Bounds on the spread of a 6a₁ hole in H₂AlF

H₂AlF is planar (yz), with Al–F in that order along the twofold axis z. It has Al–H = 1.58 Å, Al–F = 1.67 Å and ∠HAlF = 117°. Ĥ is the Coulomb Hamiltonian of 10 electrons (14 more are frozen) in 9 orbitals: 6a₁² 2b₂² 2b₁² 7a₁² 3b₂² of Hartree–Fock (RHF) in cc-pVDZ, and the 4 virtual combinations closest to the STO-3G space. Its rounded integrals define a finite-basis problem, not the continuum one. Energies are in eV, with totals counted from E(RHF) = −342.578 Eh. The Fock levels are 6a₁ −18.16 (78% on F), 2b₂ −16.73 (93% on F), 2b₁ −16.58 (96% on F), 7a₁ −14.42 (52% on H), 3b₂ −12.08 (71% on H), 3b₁ 5.28 (96% on Al), 8a₁ 8.64 (58% on Al), 9a₁ 12.99 (80% on Al) and 4b₂ 15.15 (68% on Al). Percentages are uncertified weights of orbitals on sets of like atoms and, below, of vectors in excitations i → a of the RHF determinant (only the largest are listed).

ψ is the lowest of 1408 ¹A₁ states (in C₂v). An electron is suddenly removed from 6a₁. Bound the probability F(t) that the ion is left less than t above ψ, from k Lanczos steps on the normalized hole state. Their diagonal and off-diagonal elements a_k and b_k are fixed by its first 2k energy moments (ψ comes from an untimed, verified diagonalization). Bounds are rounded outwards. Widths are taken from the printed bounds; other table entries, intermediate steps and diagnostics use unrounded values.

The 6a₁ spin orbital has occupation 0.9955, and its hole spreads over 2256 ²A₁ states with mean a₁ = 18.582, against Koopmans' 18.16. The variance, b₁² = 6.204², is 22% 6a₁ 2b₁ → 3b₁, 14% 6a₁ 7a₁ → 8a₁ and 12% 6a₁² → 8a₁. By Cantelli, F(11) ≤ 6.204²/(6.204² + 7.582²) ≈ 0.402 and F(35) ≥ 16.418²/(6.204² + 16.418²) > 0.874.

With a₂ = 43.892 and b₂ = 12.110, the orthonormal polynomials at t = 23 are p₁ = 4.418/6.204 = 0.7121 and p₂ = (−20.892×0.7121 − 6.204)/12.110 = −1.7408. So a line at 23 can hold at most 1/(1 + 0.7121² + 1.7408²) ≈ 0.221. It does so when the Lanczos matrix is extended to 3×3 with the diagonal element 23 − 12.110×0.7121/(−1.7408) ≈ 28.0, which gives the rounded weights 0.7521 at 16.1, 0.2204 at 23 and 0.0275 at 51.3. By the Chebyshev–Markov–Stieltjes inequalities, its weight below t, without and with that line, encloses the true one: F(23) is in [0.751, 0.973]. No gap is needed.

The chain goes on with (a, b) = (66.0, 25.9), (66.5, 30.8), …, and 32 steps take 200 ms. The table bounds F(t), and its last row the most that any cell of a fine partition of the energy axis can hold:
t | k = 1 | k = 2 | k = 4 | k = 8 | k = 16 | k = 32
11 | [0, 0.402] | [0, 0.097] | [0, 0.011] | [0, 0.002] | [0, 0.001] | [0, 0.001]
15 | [0, 0.751] | [0, 0.481] | [0, 0.146] | [0, 0.037] | [0, 0.024] | [0.007, 0.008]
17 | [0, 0.940] | [0, 0.937] | [0.001, 0.933] | [0.048, 0.921] | [0.112, 0.917] | [0.910, 0.913]
19 | [0.004, 1] | [0.267, 0.968] | [0.704, 0.942] | [0.829, 0.928] | [0.898, 0.918] | [0.912, 0.913]
21 | [0.131, 1] | [0.601, 0.971] | [0.845, 0.945] | [0.880, 0.934] | [0.909, 0.920] | [0.912, 0.914]
23 | [0.336, 1] | [0.751, 0.973] | [0.882, 0.948] | [0.895, 0.940] | [0.911, 0.923] | [0.914, 0.920]
27 | [0.647, 1] | [0.861, 0.978] | [0.907, 0.956] | [0.910, 0.952] | [0.914, 0.947] | [0.918, 0.939]
35 | [0.874, 1] | [0.918, 0.990] | [0.924, 0.984] | [0.933, 0.975] | [0.943, 0.966] | [0.948, 0.959]
any one line | ≤ 1 | ≤ 0.96 | ≤ 0.94 | ≤ 0.92 | ≤ 0.91 | ≤ 0.91

Diagonalization (uncertified) finds the main lines 0.0073 at 13.77 (90% 7a₁ hole), 0.91 at 16.90 (89% 6a₁ hole), 0.019 at 27.37 (20% 6a₁ 7a₁ → 8a₁) and 0.0065 at 41.16 (68% 6a₁ 2b₁ → 3b₁). By k = 32, at least 9% of the 6a₁ hole is provably outside its strongest line.

For each hole, the same bounds on F at a window's two ends bound the weight in it:
hole | occupation | a₁ | b₁ | k | heaviest Ritz line | window | weight in it
6a₁ | 0.996 | 18.58 | 6.20 | 32 | 0.905 at 16.90 | 15 to 19 | [0.905, 0.906]
2b₂ | 0.999 | 17.14 | 6.78 | 32 | 0.906 at 15.15 | 13 to 17 | [0.905, 0.907]
2b₁ | 0.998 | 16.96 | 6.73 | 32 | 0.916 at 15.06 | 13 to 17 | [0.915, 0.917]
7a₁ | 0.991 | 14.67 | 3.80 | 32 | 0.929 at 13.77 | 12 to 16 | [0.928, 0.929]
3b₂ | 0.988 | 12.34 | 3.73 | 32 | 0.954 at 11.56 | 10 to 14 | [0.953, 0.955]